Ground state of a quantum graph with one independent loop and six Dirichlet ends

The wires are AB, AC, AD, CF, CJ, DE, DG, EH, HI, HJ, EO, FO, FO, GO, GO, JO of length 1. On each, the Hamiltonian is −d²/dx². At an end marked O, ψ = 0. At the vertices A to J, ψ is continuous and its outgoing slopes add up to zero. Bound the lowest level λ₁.

Bounds are rounded outwards (lower ones down, upper ones up), and the tabulated energies are rounded up. Gaps come from the printed bounds.

The total length is 16, and cutting AB or HI would isolate a part from O, so rearrangement onto an interval with one free end gives λ₁ ≥ π²/1024 ≥ 0.00963.

The torsion function w solves −w″ = 1. Its vertex values, named after the vertices, obey Σ(own − neighbour's)/ℓ = Σℓ/2, summed over a vertex's wires, of lengths ℓ:

6A − 2B − 2C − 2D = 3
−2A + 2B = 1
−2A + 6C − 2F − 2J = 3
−2A + 6D − 2E − 2G = 3
−2D + 6E − 2H = 3
−2C + 6F = 3
−2D + 6G = 3
−2E + 6H − 2I − 2J = 3
−2H + 2I = 1
−2C − 2H + 6J = 3

So (A, B, C, D, E, F, G, H, I, J) = (65, 72, 51, 51, 43, 24, 24, 57, 64, 43)/14.

wire | ℓ | w, with x from the first end | maximum | ∫w | ∫w²
AB | 1 | 65/14 + x − x²/2 | 36/7 at B | 209/42 | 24.785
AC | 1 | 65/14 − x/2 − x²/2 | 65/14 at A | 4.2262 | 17.945
AD | 1 | 65/14 − x/2 − x²/2 | 65/14 at A | 4.2262 | 17.945
CF | 1 | 51/14 − 10x/7 − x²/2 | 51/14 at C | 58/21 | 7.939
CJ | 1 | 51/14 − x/14 − x²/2 | 51/14 at C | 3.4405 | 11.865
DE | 1 | 51/14 − x/14 − x²/2 | 51/14 at D | 3.4405 | 11.865
DG | 1 | 51/14 − 10x/7 − x²/2 | 51/14 at D | 58/21 | 7.939
EH | 1 | 43/14 + 3x/2 − x²/2 | 57/14 at H | 3.6548 | 13.442
HI | 1 | 57/14 + x − x²/2 | 32/7 at I | 185/42 | 19.424
HJ | 1 | 57/14 − x/2 − x²/2 | 57/14 at H | 3.6548 | 13.442
EO | 1 | 43/14 − 18x/7 − x²/2 | 43/14 at E | 34/21 | 3.409
FO | 1 | 12/7 − 17x/14 − x²/2 | 12/7 at F | 0.9405 | 1.131
FO | 1 | 12/7 − 17x/14 − x²/2 | 12/7 at F | 0.9405 | 1.131
GO | 1 | 12/7 − 17x/14 − x²/2 | 12/7 at G | 0.9405 | 1.131
GO | 1 | 12/7 − 17x/14 − x²/2 | 12/7 at G | 0.9405 | 1.131
JO | 1 | 43/14 − 18x/7 − x²/2 | 43/14 at J | 34/21 | 3.409

For a positive function, the least value of −w″/w is a lower bound (Barta), so λ₁ ≥ 1/max w ≥ 0.1944. As a trial state, w gives λ₁ ≤ ∫w/∫w² ≈ 44.548/157.93, at most 0.2821.

A bound on λ₂ comes from the trace of the Green function. Between vertices it is the inverse R of the conductance matrix, and 42R has the lower triangle

A: 39
B: 39 81
C: 18 18 27
D: 18 18 9 27
E: 9 9 6 12 23
F: 6 6 9 3 2 17
G: 6 6 3 9 4 1 17
H: 9 9 9 9 15 3 3 36
I: 9 9 9 9 15 3 3 36 78
J: 9 9 12 6 7 4 2 15 15 23

Setting ψ = 0 at all vertices lowers no level, and reduces Σ1/λₙ by T = Σℓ(Rᵤᵤ + Rᵤᵥ + Rᵥᵥ)/3 = (159 + 84 + 84 + 53 + 62 + 62 + 53 + 74 + 150 + 74 + 23 + 17 + 17 + 17 + 17 + 23)/126 = 323/42. It leaves the lowest levels π² and π². So 1/λ₁ ≤ T + 1/π², or λ₁ ≥ 0.1283, and 1/λ₂ ≤ T + 2/π² − 1/0.2821, or λ₂ ≥ 0.229. That fails to clear 0.2821.

Grounding one more vertex (ψ = 0 there) gives a lowest level of at most λ₂. The new torsion function peaks at 7/2 for A, 4 for B, 47/14 for C, 47/14 for D, 3.941 for E, 4.538 for F, 4.538 for G, 33/8 for H, 60/13 for I and 3.941 for J. With C grounded it has A = 31/14, B = 19/7, D = 17/7, E = 95/42, F = 1/2, G = 55/42, H = 20/7, I = 47/14, J = 61/42 and peaks at I, so Barta gives λ₂ ≥ 0.297.

With more digits, the energy of w is 44.5476/157.934 ≈ 0.28206, and its variance is 16/157.934 − 0.28206² ≈ 0.02175. Temple's bound is 0.28206 − 0.02175/(0.297 − 0.28206), which leaves nothing. Each further step solves −v″ = w and replaces w by v. The table gives its energy and variance, and Temple's bound both with λ₂ ≥ 0.297 and with λ₂ ≥ 0.624, which an exact count of levels proves.

step | upper | variance | lower, with 0.297 | with 0.624 | smaller gap/upper | time so far
1 | 0.2821 | 0.02175 | no bound | 0.2184 | 23% | <1 ms
2 | 0.274801 | 0.0002459 | 0.26372 | 0.27409 | 0.26% | 2 ms
3 | 0.27462553 | 7.54×10⁻⁶ | 0.274288 | 0.274603 | 0.0082% | 4 ms
4 | 0.2746178 | 4.6×10⁻⁷ | 0.2745972 | 0.2746164 | 0.00051% | 6 ms